Choosing moments to bound the energy of a seven-site cluster with 11 bonds in the Hubbard model

The seven sites have one orbital each, and the 11 bonds are 1–2–3–4–5, 1–4, 1–7, 2–5, 2–6, 3–6, 3–7 and 4–6. The Hamiltonian is H = −t Σ hᵢⱼ + U Σ nᵢ↑nᵢ↓, where hᵢⱼ = Σσ (c†ᵢσ cⱼσ + h.c.) hops along a bond. Here t = 1 and U = 3, so energies are in units of t.

E₀ is the lowest energy of this finite lattice model with eight electrons. Which of 11 families of constraints raise a lower bound on it most cheaply?

Bounds are rounded outwards (lower ones down, upper ones up). Unless stated otherwise, gaps and percentages come from the printed numbers.

The one-electron levels are −3.323, −0.804, −0.484, 0, 0.394, 1.390 and 2.826, so eight free electrons close a shell below a gap of 0.394, at a total of −9.22. With the interaction, the best determinant found, which breaks spin symmetry with |n↑ − n↓| up to 0.67, gives E₀ ≤ −2.688, and a Lanczos vector of spin 0 over 1225 determinants gives E₀ ≤ −3.255. Their difference, 0.567, serves as the correlation energy.

A ground state makes the matrix ⟨A†B⟩ positive semidefinite for A, B in any list of operators, and has ⟨A†(Σnᵢ − 8)⟩ = 0, so the least ⟨H⟩ under these conditions is a lower bound. The first list has 1, cᵢσ, nᵢ, nᵢ↑nᵢ↓, cᵢ↑cᵢ↓, the spins Sᵢ and their adjoints. Averaging over spin rotations and the symmetry (2↔4) leaves 123 unknown moments, and the bound is −6.173. No state has the optimal moments found. They make site 3 empty, single and double with probabilities p₀ = 0.000, p₁ = 1.000 and p₂ = 0.000, for which Cauchy–Schwarz limits √(⟨h₂₃⟩² + ⟨h₃₄⟩² + ⟨h₃₆⟩² + ⟨h₃₇⟩²) to √(8p₁)(√p₀ + √p₂) = 0.00, yet they have √(0.396² + 0.396² + 1.463² + 0.952²) = 1.83.

At site 1 the equations of motion are
  [c₁↑, H] = −c₂↑ − c₄↑ − c₇↑ + 3n₁↓c₁↑,
  [n₁↓c₁↑, H] = 3n₁↓c₁↑ − (n₁↓c₂↑ − S⁻₁c₂↓ + c†₂↓c₁↑c₁↓) − (n₁↓c₄↑ − S⁻₁c₄↓ + c†₄↓c₁↑c₁↓) − (n₁↓c₇↑ − S⁻₁c₇↓ + c†₇↓c₁↑c₁↓).
They suggest some of these 11 candidates, each taken together with adjoints, spin-rotated images and i ↔ j:
- Hubbard operators: nᵢ↓cᵢ↑ on the 7 sites
- hops: Σσ c†ᵢσ cⱼσ on the 11 bonds
- singlet pairs: cᵢ↑cⱼ↓ − cᵢ↓cⱼ↑ on the 11 bonds
- spin-dressed electrons: Sᶻᵢcⱼ↑ + S⁻ᵢcⱼ↓ on the 11 bonds
- pair-dressed holes: c†ⱼ↓cᵢ↑cᵢ↓ on the 11 bonds
- spin-3/2 operators: S⁺ᵢcⱼ↓ on the 11 bonds
- electron triples: cᵢ↑cᵢ↓cⱼ↑ on the 11 bonds
- distant spin dressings: Sᶻᵢcₖ↑ + S⁻ᵢcₖ↓ on the 9 pairs i, k two bonds apart
- distant pair dressings: c†ₖ↓cᵢ↑cᵢ↓ on the 9 pairs i, k two bonds apart
- two-site density matrices: ρ ⪰ 0 on the 11 bonds
- three-site density matrices: ρ ⪰ 0 on the 22 connected triples

Each round tries every candidate left. The table gives the share of the remaining gap that it closes, and in brackets the moments that it adds. Of those that close at least 2% and a third of the round's largest share, the best per added moment is kept. A row ends when its family is kept. We stop after six rounds. Figures for sets whose bounds aren't printed use unrounded values.

candidate | round 1 | round 2 | round 3 | round 4 | round 5 | round 6
Hubbard operators | 67% (47)
hops | 19% (140) | 0% (126) | 4% (122) | 0.3% (94) | 6% (90) | 6% (36)
singlet pairs | 22% (77) | 0% (63) | 1% (63) | 0% (63) | <0.1% (34) | 5% (15)
spin-dressed electrons | 0% (193) | 52% (230) | 54% (341)
pair-dressed holes | 32% (174) | 3% (224) | 4% (346) | 8% (407) | 31% (376)
spin-3/2 operators | 0% (172) | 0% (158) | 0% (114) | 0.2% (4) | 0.1% (4) | 0.4% (4)
electron triples | 0% (175) | 0% (161) | 0.1% (161) | <0.1% (145) | 0.1% (79) | 7% (4)
distant spin dressings | 0% (177) | 52% (202)
distant pair dressings | 9% (157) | 17% (205) | 9% (302) | 13% (397)
two-site density matrices | 27% (21) | 2% (0) | 9% (0) | 0.2% (0) | 4% (0) | 1% (0)
three-site density matrices | 53% (892) | 48% (848) | 28% (804) | 14% (662) | 27% (596) | 27% (476)

round | added | moments | largest block | seconds for the kept set | E₀ ≥ | gap/correlation energy
1 | Hubbard operators | 170 | 12 | 0.06 | −4.208 | 168%
2 | distant spin dressings | 372 | 27 | 0.1 | −3.709 | 80%
3 | spin-dressed electrons | 713 | 41 | 0.3 | −3.462 | 37%
4 | distant pair dressings | 1110 | 56 | 1.0 | −3.435 | 32%
5 | pair-dressed holes | 1486 | 70 | 2.3 | −3.379 | 22%
6 | three-site density matrices | 1962 | 70 | 5.3 | −3.346 | 16%

The distant spin dressings work together with the Hubbard operators: they raise the bound by under 0.001 in round 1, but by 0.499 in round 2. Once the Hubbard operators are in, the gain from pair-dressed holes falls from 0.929 to 0.032. Leaving one family out of the final set multiplies its gap by 5.5 (Hubbard operators), 2.3 (distant spin dressings), 2.3 (spin-dressed electrons), 1.56 (distant pair dressings), 1.45 (pair-dressed holes) and 1.36 (three-site density matrices).

Here are some uncertified moments of the optima found, beside the symmetry-averaged trial state's. Spin correlations are left out where the energy needn't fix them yet.

moment | round 1 | round 2 | round 6 | trial state
⟨n₁⟩ | 1.187 | 1.193 | 1.197 | 1.253
⟨n₂⟩ | 1.141 | 1.131 | 1.127 | 1.032
⟨n₃⟩ | 1.081 | 1.102 | 1.097 | 1.153
⟨n₅⟩ | 1.169 | 1.155 | 1.141 | 1.131
⟨n₆⟩ | 1.079 | 1.111 | 1.103 | 1.148
⟨n₁↑n₁↓⟩ | 0.233 | 0.255 | 0.263 | 0.311
⟨n₂↑n₂↓⟩ | 0.184 | 0.202 | 0.210 | 0.136
⟨n₃↑n₃↓⟩ | 0.158 | 0.193 | 0.212 | 0.258
⟨n₅↑n₅↓⟩ | 0.208 | 0.206 | 0.196 | 0.186
⟨n₆↑n₆↓⟩ | 0.150 | 0.190 | 0.205 | 0.248
⟨h₁₂⟩ | 0.622 | 0.603 | 0.646 | 0.677
⟨h₁₇⟩ | 1.122 | 1.157 | 0.996 | 0.924
⟨h₂₃⟩ | 0.430 | 0.413 | 0.358 | 0.303
⟨h₂₅⟩ | 0.893 | 0.868 | 0.828 | 0.810
⟨h₂₆⟩ | 0.669 | 0.618 | 0.638 | 0.663
⟨S₁·S₂⟩ | – | – | −0.173 | −0.214
⟨S₁·S₇⟩ | – | – | −0.172 | −0.129
⟨S₂·S₃⟩ | – | – | −0.061 | −0.060
⟨S₂·S₅⟩ | – | – | −0.256 | −0.318

The mean occupations per one-electron orbital, each rounded on its own, are:

level | round 1 | round 2 | round 6 | trial state
−3.323 | 2.000 | 1.982 | 1.956 | 1.950
−0.804 | 1.916 | 1.904 | 1.874 | 1.868
−0.484 | 1.751 | 1.879 | 1.827 | 1.902
0.000 | 1.297 | 1.244 | 1.231 | 1.000
0.394 | 0.802 | 0.639 | 0.849 | 1.045
1.390 | 0.198 | 0.264 | 0.171 | 0.145
2.826 | 0.037 | 0.088 | 0.092 | 0.090

With the multipliers checked in interval arithmetic, the families kept give −3.346 ≤ E₀ ≤ −3.255. For other values of U, here is the bracket with the first list and Hubbard operators, and the share of it that one more family closes.

U | −8 | −2 | 1 | 2 | 4 | 8 | 16
E₀ ≤ | −34.951 | −14.485 | −6.972 | −4.951 | −1.728 | 3.507 | 12.330
E₀ ≥ | −35.877 | −14.926 | −7.217 | −5.640 | −2.874 | 1.935 | 10.603
hops | 0% | 0% | 0% | 0% | 0% | 0% | 0%
singlet pairs | 0% | 0% | 0% | 0% | 0% | 0% | 0%
spin-dressed electrons | 10% | 16% | 62% | 51% | 53% | 53% | 53%
pair-dressed holes | 16% | 9% | 8% | 4% | 3% | 2% | 1%
spin-3/2 operators | 0% | 0% | 0% | 0% | 0% | 0% | 0%
electron triples | 0% | 0% | 0% | 0% | 0% | 0% | 4%
distant spin dressings | 12% | 36% | 65% | 54% | 51% | 44% | 35%
distant pair dressings | 10% | 21% | 28% | 20% | 15% | 9% | 5%
two-site density matrices | 2% | 0% | 1% | 1% | 4% | 12% | 29%
three-site density matrices | 48% | 35% | 39% | 42% | 51% | 53% | 57%